Eight spin-polarized electrons on Haldane's sphere at 2l = 22 with V₃ repulsion

N = 8 spin-polarized electrons share the 23 orbitals of one Landau level on a sphere, a finite shell with l = 11. That is one flux quantum above the value 2l = 3 N − 3 of Laughlin's ν = 1/3 state. With n_m the number of pairs of angular momentum 2l − m (m odd), and Haldane's pseudopotentials V_m as coefficients,
H = n₃.
Bound the ground-state energy E.

Bounds are rounded outwards (lower ones down, upper ones up). Gaps come from the printed numbers.

The 11 numbers n_m ≥ 0 sum to 28. Spread evenly over the pair states they give 4.32, the mean energy of all 490,314 states. The occupations 11000000000011100111000 of the L_z orbitals give E ≤ 1.95. An unrestricted determinant (80 ms) gives E ≤ 1.40. The best vector in 12,346 occupation states (0.5 s) gives E ≤ 0.71. Gaps to the best upper bound are given as shares of the 3.61 gained below that mean.

Minimizing ⟨H⟩ over mean n_m, under conditions that every state obeys, bounds E from below. The rank-k density multipole has the square G_k = 8 + 2 Σ R_k(m) n_m ≥ 0, where the 6j symbol in R_k(m) = 23(−1)^m{11 11 22−m; 11 11 k} makes it a polynomial in x = (22 − m)(23 − m)/264 − 1: R₁ = x, R₂ = (264 x² + x − 88)/175.
The G_k with k ≤ 8 leave the bound at the trivial 0. So does the full linear program, which leaves a gap of 20%.

For cubic O, O†O + OO† has no three-body part, so it constrains the n_m too. Its positivity for O = a†a†a† (T1: 29 blocks up to 4×4, 30 ms) leaves the bound as it is. Adding O = a†a†a (T2: 33 blocks up to 11×11, 70 ms) leaves the bound as it is. In all, 0.00 ≤ E ≤ 0.71. The lower bound doesn't even rule out a zero-energy state.

The mean n_m for m ≤ 19 at each optimum, and the structure factor from all the unrounded n_m (uncertified):
m | x | spread evenly | linear program | best trial
1 | 0.75 | 4.76 | 7.61 | 3.80
3 | 0.44 | 4.32 | 0 | 0.70
5 | 0.16 | 3.87 | 5.22 | 5.07
7 | −0.09 | 3.43 | 0 | 4.11
9 | −0.31 | 2.99 | 0 | 5.16
11 | −0.50 | 2.55 | 5.14 | 3.74
13 | −0.66 | 2.10 | 4.10 | 2.50
15 | −0.79 | 1.66 | 0 | 1.60
17 | −0.89 | 1.22 | 5.94 | 0.82
19 | −0.95 | 0.77 | 0 | 0.37
G_k/8 for k = 1, …, 12, linear program: 0, 2.05, 0.84, 0.07, 0.86, 0, 0.02, 0, 1.77, 0.77, 0.81, 1.24.
Best trial: 0.00, 0.14, 1.59, 0.90, 0.57, 0.53, 0.54, 0.70, 1.00, 1.15, 0.96, 0.73.

With the same H and other fluxes:
2l | E ≥ | E ≤
20 | 0.04 | 1.31
21 | 0.00 | 1.06
22 | 0.00 | 0.71
23 | 0.00 | 0.46
The cusp E(21) + E(23) − 2E(22) lies between −1.42 and 1.52, which leaves its sign open.